Two electrons in BH₃⁶⁺, with neighbouring nuclei 0.4 bohr apart

Nuclei of charges 5, 1, 1 and 1 are fixed with the last three 0.4 bohr from the first, in a plane at 120°. In atomic units and in the continuum, an electron has h = −∇²/2 − Σ Zₖ/rₖ. Bound the lowest level E of H = h₁ + h₂ + 1/r₁₂.

Final and intermediate bounds are rounded outwards (lower ones down, upper ones up). Gaps come from the printed bounds.

1. The united atom. Sharing the kinetic energy and the repulsion as 5/8, 1/8, 1/8, 1/8 makes H an average of ions of charge 8. Their bare ground state has ⟨r₁₂⟩ = 35/128, so Bazley's projection gives E ≥ −64 + min(128/35, 24) = −2112/35 ≥ −60.35.

2. The two lowest levels e₁ and e₂ of h. With K = (κ² − ∇²)/2, each 1/rₖ is K/κ on e^(−κrₖ) and at most K/(2κ) on its K-orthogonal complement (Coulomb Sturmians). In K's inner product their normalized overlap is S = (1 + κd)e^(−κd) at distance d. So h's nth level is at least −κ²/2 if Σ Zₖ + λₙ ≤ 2κ, where λₙ is the nth largest eigenvalue of SₖₗZₗ.
At κ = 6.64, S is at most 0.2568 (d = 0.4) and 0.0563 (d = 0.4√3), and λ₁ is at most the largest row sum with the weights 1, 0.31, 0.31, 0.31:
nucleus 1: 5 + 0.93·0.2568 ≤ 5.239
nuclei 2, 3 and 4: 1 + (5·0.2568 + 0.62·0.0563)/0.31 ≤ 5.255
As 8 + 5.255 ≤ 2·6.64, e₁ ≥ −6.64²/2 ≥ −22.05.
At κ = 4.67, S, rounded up by less than 0.001, is 0.443 and 0.167, and by interlacing λ₂ is at most the largest absolute row sum after removing nucleus 1:
nuclei 2, 3 and 4: 1 + 2·0.167 = 1.334
As 8 + 1.334 ≤ 2·4.67, e₂ ≥ −10.91. Without repulsion, E ≥ −2·22.05 = −44.1.

3. Projecting on the unknown orbital. With Δ = e₂ − e₁, the dipole sum rule limits each coordinate's variance in h's ground state to 1/(2Δ), so ⟨r₁₂⟩ ≤ √(3/Δ) for two electrons in it. Bazley's bound 2e₁ + min(√(Δ/3), Δ) rises with both levels, so their lower bounds may stand in.
E ≥ −2·22.05 + min(√(11.14/3), 11.14) ≥ −42.18.

4. A trial state. Put both electrons in e^(−s) at nucleus 1, with s = 5r. Its kinetic energy is (1/2)·5², its self-repulsion is (5/8)·5, and its potential is 5·v(s), with v = 1/s − (1/s + 1)e^(−2s).
Charge 5 at the centre: v = 1.
Charge 3 at distance 0.4: s = 2 and v ≥ 0.47252.
So E ≤ 5² − 10·(5 + 3·0.47252) + (5/8)·5 ≤ −36.05.

Result: −42.18 ≤ E ≤ −36.05. Relative to the trial state's total binding, 36.05, the gaps are 67.4% (united atom), 22.3% (no repulsion) and 17.0% (sum rule). A Gaussian basis gives e₁ ≈ −19.68 and e₂ ≈ −7.74 (uncertified), with which step 3 would give −37.37. Every triplet lies above −22.05 − 10.91 = −32.96, so at least 3.09 above E.

Second case. Nuclei of charges 5, 1, 1 and 1 are fixed with the last three 0.6 bohr from the first, in a plane at 120°.

1. The united atom. As in the last case.

2. The two lowest levels e₁ and e₂ of h.
At κ = 6.54, S is at most 0.0974 (d = 0.6) and 0.0088 (d = 0.6√3), and λ₁ is at most the largest row sum with the weights 1, 0.12, 0.12, 0.12:
nucleus 1: 5 + 0.36·0.0974 ≤ 5.036
nuclei 2, 3 and 4: 1 + (5·0.0974 + 0.24·0.0088)/0.12 ≤ 5.076
As 8 + 5.076 ≤ 2·6.54, e₁ ≥ −6.54²/2 ≥ −21.39.
At κ = 4.56, S, rounded up by less than 0.001, is 0.243 and 0.051, and by interlacing λ₂ is at most the largest absolute row sum after removing nucleus 1:
nuclei 2, 3 and 4: 1 + 2·0.051 = 1.102
As 8 + 1.102 ≤ 2·4.56, e₂ ≥ −10.40. Without repulsion, E ≥ −2·21.39 = −42.78.

3. Projecting on the unknown orbital.
E ≥ −2·21.39 + min(√(10.99/3), 10.99) ≥ −40.87.

4. A trial state. Put both electrons in e^(−s) at nucleus 1, with s = 4.8r. Its kinetic energy is (1/2)·4.8², its self-repulsion is (5/8)·4.8, and its potential is 4.8·v(s), with v = 1/s − (1/s + 1)e^(−2s).
Charge 5 at the centre: v = 1.
Charge 3 at distance 0.6: s = 2.88 and v ≥ 0.34297.
So E ≤ 4.8² − 9.6·(5 + 3·0.34297) + (5/8)·4.8 ≤ −31.83.

Result: −40.87 ≤ E ≤ −31.83. Relative to the trial state's total binding, 31.83, the gaps are 89.6% (united atom), 34.4% (no repulsion) and 28.4% (sum rule). A Gaussian basis gives e₁ ≈ −17.47 and e₂ ≈ −7.18 (uncertified), with which step 3 would give −33.09. Every triplet lies above −21.39 − 10.40 = −31.79, so at least 0.04 above E.

Third case. Nuclei of charges 5, 1, 1 and 1 are fixed with the last three 1.4 bohr from the first, in a plane at 120°.

1. The united atom. As in the last case.

2. The two lowest levels e₁ and e₂ of h.
At κ = 6.51, S is at most 0.0012 (d = 1.4) and 0.0001 (d = 1.4√3), and λ₁ is at most the largest row sum with the weights 1, 0.01, 0.01, 0.01:
nucleus 1: 5 + 0.03·0.0012 ≤ 5.001
nuclei 2, 3 and 4: 1 + (5·0.0012 + 0.02·0.0001)/0.01 ≤ 1.601
As 8 + 5.001 ≤ 2·6.51, e₁ ≥ −6.51²/2 ≥ −21.20.
At κ = 4.51, S, rounded up by less than 0.001, is 0.014 and 0.001, and by interlacing λ₂ is at most the largest absolute row sum after removing nucleus 1:
nuclei 2, 3 and 4: 1 + 2·0.001 = 1.002
As 8 + 1.002 ≤ 2·4.51, e₂ ≥ −10.18. Without repulsion, E ≥ −2·21.20 = −42.4.

3. Projecting on the unknown orbital.
E ≥ −2·21.20 + min(√(11.02/3), 11.02) ≥ −40.49.

4. A trial state. Put both electrons in e^(−s) at nucleus 1, with s = 4.7r. Its kinetic energy is (1/2)·4.7², its self-repulsion is (5/8)·4.7, and its potential is 4.7·v(s), with v = 1/s − (1/s + 1)e^(−2s).
Charge 5 at the centre: v = 1.
Charge 3 at distance 1.4: s = 6.58 and v ≥ 0.15197.
So E ≤ 4.7² − 9.4·(5 + 3·0.15197) + (5/8)·4.7 ≤ −26.25.

Result: −40.49 ≤ E ≤ −26.25. Relative to the trial state's total binding, 26.25, the gaps are 130% (united atom), 61.5% (no repulsion) and 54.2% (sum rule). A Gaussian basis gives e₁ ≈ −14.64 and e₂ ≈ −5.37 (uncertified), with which step 3 would give −27.52.